Cutting benzo[b]chrysene into fragments: lower bounds in the Hubbard model

The molecule is C₂₂H₁₄, with the SMILES c1ccc2cc3c(ccc4c5ccccc5ccc34)cc2c1. Its 22 carbons, numbered in that order, have one π orbital each, and the 26 bonds are 1–2–…–19, 20–21–22, 1–22, 4–21, 6–19, 7–20, 10–19 and 11–16. The Hamiltonian is H = −t Σ hᵢⱼ + U Σ nᵢ↑nᵢ↓, where hᵢⱼ = Σσ (c†ᵢσ cⱼσ + h.c.) hops along a bond. Here t = 1 and U = 3, so energies are in units of t.

We bound E₀, the lowest energy of this finite lattice model with 22 π electrons, using interacting pieces of at most six atoms.

Bounds are rounded outwards (lower ones down, upper ones up), unless marked “about”. Gaps and percentages come from the printed numbers.

From above, the best determinant found, which breaks spin symmetry with |n↑ − n↓| up to 0.63, gives −15.112 and a matrix-product state of bond dimension 300 gives E₀ ≤ −17.541, with a hopping energy of −27.5. For a lower bound, put xᵢ = nᵢ − 1 and qᵢ = xᵢ²/2. Since Σxᵢ = 0, the on-site terms equal 3Σqᵢ. If H is cut into pieces, E₀ is at least the sum of their lowest eigenvalues, each taken over all electron numbers N and spins S (Anderson's bound).

Start with the hexagons. Each term is shared equally among those of the five pieces that contain it. Like pieces share a row.

piece | how many | N, S | energy ≥
−(h₁₂ + h₁,₂₂ + h₂₃ + h₃₄ + h₂₁,₂₂) − (1/2)h₄,₂₁ + 3(q₁ + q₂ + q₃ + q₂₂) + (3/2)(q₄ + q₂₁) | 2 | 6, 0 | −4.374
−(h₄₅ + h₅₆ + h₇,₂₀ + h₂₀,₂₁) − (1/2)(h₄,₂₁ + h₆₇) + (3/2)(q₄ + q₆ + q₇ + q₂₁) + 3(q₅ + q₂₀) | 1 | 6, 0 | −4.242
−(1/2)(h₆₇ + h₁₀,₁₉) − (h₆,₁₉ + h₇₈ + h₈₉ + h₉,₁₀) + (3/2)(q₆ + q₇ + q₁₀ + q₁₉) + 3(q₈ + q₉) | 2 | 6, 0 | −4.425

So E₀ ≥ −2×4.374 − 4.242 − 2×4.425 = −21.840. The pieces' ground states disagree: ⟨h₆₇⟩ is 0.69 in {6, 7, 8, 9, 10, 19} but 1.06 in {4, 5, 6, 7, 20, 21} (the trial state has 0.95), and ⟨q₁₀⟩ is 0.158 in {6, 7, 8, 9, 10, 19} but 0.178 in {10, 11, 16, 17, 18, 19} (the trial state has 0.166). Moving a little of a term to the piece where it contributes the higher energy raises the sum.

The next table tunes the shares, then adds a free-electron piece that spans the whole graph (its minimum is −Σ|one-electron levels|), and then lets overlapping pieces trade terms Sᵢ·Sⱼ, xᵢxⱼ and longer hops that cancel in the sum.

pieces | how many | atoms in each | equal | tuned | free piece | trades | gap/hopping energy | seconds
bonds | 26 | 2 | −38.11 | −38.06 | −26.98 | −26.98 | 34% | 5.3
stars (an atom and its neighbours) | 22 | 3–4 | −23.13 | −20.72 | −20.72 | −20.65 | 11% | 8.1
connected triples | 38 | 3 | −25.59 | −23.80 | −22.52 | −22.46 | 18% | 16
hexagons | 5 | 6 | −21.84 | −21.76 | −20.92 | −20.73 | 12% | 13
connected sets of four | 64 | 4 | −25.58 | −20.42 | −20.42 | −19.60 | 7.5% | 130
bonds with all their neighbours | 26 | 4–6 | −22.89 | −20.05 | −20.05 | −18.96 | 5.2% | 85

For the bonds with all their neighbours, the three steps remove 53%, 0% and 20% of the equal shares' gap. The stars end above the hexagons, although the latter have up to six atoms. Without the free piece, the tuned bonds do worse than simply dropping U, which gives about −30.84.

Here is a whole certificate on the hexagons, with the shares from the column “free piece” rounded. A piece's slack is its mean in the trial state less its bound.

piece | copies | N, S | energy ≥ | slack
−(h₁₂ + h₁,₂₂ + h₂₃) − 0.7(h₃₄ + h₂₁,₂₂) − 0.3h₄,₂₁ + 3(q₁ + q₂ + q₃ + q₂₂) + 1.7(q₄ + q₂₁) | 1 | 6, 0 | −3.323 | 0.374
−0.6(h₄₅ + h₅₆) − 0.3h₄,₂₁ − 0.2h₆₇ − 0.7(h₇,₂₀ + h₂₀,₂₁) + 1.3(q₄ + q₇ + q₂₁) + 3(q₅ + q₂₀) + 1.6q₆ | 1 | 6, 0 | −2.096 | 0.568
−0.4h₆₇ − 0.3(h₆,₁₉ + h₁₀,₁₉) − 0.7(h₇₈ + h₉,₁₀) − 0.9h₈₉ + 1.4q₆ + 1.7q₇ + 3(q₈ + q₉) + 2q₁₀ + 1.1q₁₉ | 1 | 6, 0 | −2.152 | 0.601
−0.3(h₁₀,₁₁ + h₁₀,₁₉ + h₁₁,₁₆) − 0.7(h₁₆,₁₇ + h₁₈,₁₉) − 0.9h₁₇,₁₈ + q₁₀ + 1.3q₁₁ + 1.5q₁₆ + 3(q₁₇ + q₁₈) + 1.9q₁₉ | 1 | 6, 0 | −2.123 | 0.527
−0.6h₁₁,₁₂ − 0.3h₁₁,₁₆ − 0.9h₁₂,₁₃ − (h₁₃,₁₄ + h₁₄,₁₅) − 0.7h₁₅,₁₆ + 1.7q₁₁ + 3(q₁₂ + q₁₃ + q₁₄ + q₁₅) + 1.5q₁₆ | 1 | 6, 0 | −3.117 | 0.295
−0.3(h₃₄ + h₇₈ + h₇,₂₀ + h₉,₁₀ + h₁₅,₁₆ + h₁₆,₁₇ + h₁₈,₁₉ + h₂₀,₂₁ + h₂₁,₂₂) − 0.4(h₄₅ + h₄,₂₁ + h₅₆ + h₆₇ + h₁₀,₁₉ + h₁₁,₁₂ + h₁₁,₁₆) − 0.7(h₆,₁₉ + h₁₀,₁₁) − 0.1(h₈₉ + h₁₂,₁₃ + h₁₇,₁₈) | 1 | free | −8.160 | 1.065

So E₀ ≥ −3.323 − 2.096 − 2.152 − 2.123 − 3.117 − 8.160 = −20.971. The slacks add up to 3.430, which is this certificate's gap, and 31% of that lies in the free piece. The best entry in the table of all the cuts gives −18.96 ≤ E₀ ≤ −17.541.